Stretching zero-point energy of 1,3-oxathietane

Consider the 4 bonds to hydrogen of 1,3-oxathietane (SMILES C1OCS1), leaving out all other motion: 1, 2, 3 and 4 are C–H (1.105 Å, a = 1.99 Å⁻¹). With Δrᵢ a bond's extension and aᵢ its Morse parameter, let xᵢ = aᵢΔrᵢ ∈ ℝ, pᵢ = −i∂/∂xᵢ and yᵢ = 1 − exp(−xᵢ). Wilson's kinetic matrix and B3LYP/def2-SVP force constants, rounded and without couplings under 0.4%, give symmetric matrices g and f. In cm⁻¹, H = p·gp + y·fy, with

p·gp = 71.8(p₁² + p₂² + p₃² + p₄²) − 3.7(p₁p₂ + p₃p₄),
y·fy = 32500(y₁² + y₂² + y₃² + y₄²) + 800(y₁y₂ + y₃y₄).

Bound its lowest eigenvalue E. All claims are about this model, not about experiment.

Bounds, including any figure marked "at least", are rounded outwards (lower ones down, upper ones up); within lower bounds, ε and d·η/2 are rounded up, and the bonds' energies down. The percentages below come from the printed numbers.

Uncoupled, each bond would be a Morse oscillator with energy √(gᵢᵢfᵢᵢ) − gᵢᵢ/4, in all 4·1509.6298 = 6038.5192. Since |2gᵢⱼpᵢpⱼ| ≤ ε(gᵢᵢpᵢ² + gⱼⱼpⱼ²) for ε = |gᵢⱼ|/√(gᵢᵢgⱼⱼ), and likewise for f, paying for the cross terms leaves the shares (0.974, 0.974, 0.974, 0.974) of the gᵢᵢ and (0.987, 0.987, 0.987, 0.987) of the fᵢᵢ. So E ≥ 4·1480.27 = 5921.08, and with one quantum in bond 1 the next level is at least 8776.73.

Completing a square with any vector field F(x) gives p·gp ≥ div F − F·g⁻¹F. Take F = N(y − η) for a matrix N with diagonal d, so that div F = Σdᵢ(1 − yᵢ), and put η = f⁻¹d/2. What remains is a quadratic form, and

E ≥ tr N − d·η/2 whenever f − Nᵀg⁻¹N ⪰ 0.

For N = diag(1517, 1517, 1517, 1517) that matrix has the pivots 427, 1.88, 427, 1.88, and E ≥ 6068 − 69.95. The choice N = √(gf) makes the matrix vanish. Its trace is half the sum of the harmonic frequencies 3034.0, 3034.0, 3075.2, 3075.2, which before their rounding is at least 6109.2117. It has d = (1527.30, 1527.30, 1527.30, 1527.30) and η = (0.0232, 0.0232, 0.0232, 0.0232), whose unrounded values give d·η/2 ≤ 70.9014. A rounded version that passes the test exactly is N = [1527.3, −10.28, 0, 0; −10.28, 1527.3, 0, 0; 0, 0, 1527.3, −10.28; 0, 0, −10.28, 1527.3], which gives 6038.298.

From above, take the product of exp(−bᵢ(1 − mᵢ)xᵢ + bᵢyᵢ), with b = (21.28, 21.28, 21.28, 21.28) and means ⟨y⟩ = m = (0.0232, 0.0232, 0.0232, 0.0232). Its energy is 2984.91 (kinetic) + 2983.65 (variances) + 70.83 (m·fm). Ritz's method multiplies it by polynomials in y. Each distance below is to the best opposite bound, 6038.319197 or 6038.319198, relative to the anharmonic correction 70.9014.

method | bound | distance | time
N diagonal | ≥ 5998.05 | 57% | 20 ms
N on bonds that meet (8 entries) | ≥ 6038.3103 | 0.013% | 20 ms
N full (16 entries) | ≥ 6038.3103 | 0.013% | 5 ms
degree 0 (1 function) | ≤ 6039.4 | 1.5% | 20 ms
degree 2 (15 functions) | ≤ 6038.337 | 0.025% | 20 ms
degree 4 (70 functions) | ≤ 6038.319218 | 3.0×10⁻⁵% | 30 ms
degree 6 (210 functions) | ≤ 6038.319198 | 1.4×10⁻⁶% | 90 ms

Temple's inequality, with the variance 0.001765 at degree 6 and the next level's bound 8776.73, gives E ≥ 6038.319197. That beats the full N. So 6038.319197 ≤ E ≤ 6038.319198 for 1,3-oxathietane, and the uncoupled value is too high by at least 0.19.

Forcing some entries of N to zero, and maximizing its trace again, shows what the 3 kinds of pair with the largest |NᵢⱼNⱼᵢ| are worth; the loss is the fall in the lower bound. Couplings are relative to the geometric mean of the diagonal, and the correlation of the y's is the Ritz state's.

pairs | bonds | in g | in f | correlation | loss
(1,2) (3,4) | C–H, C–H | −0.026 | 0.012 | −0.019 | 40
(1,3) (2,4) | C–H, C–H | 0 | 0 | −2×10⁻¹¹ | <0.3
(1,4) (2,3) | C–H, C–H | 0 | 0 | −2×10⁻¹¹ | <0.3

For other masses, recalculate the full N, and the Ritz value at degree 6 with b and m adapted to the new g. A deuteron on bond 1 makes g₁₁ = 38.71 and 5640.3547 ≤ E ≤ 5640.3641.

Gaps and ratios use the printed bounds unless stated. Intermediate decimals and uncertified values are each rounded from full precision. The final lower bound is from Temple's inequality. The rounded N that is printed proves less.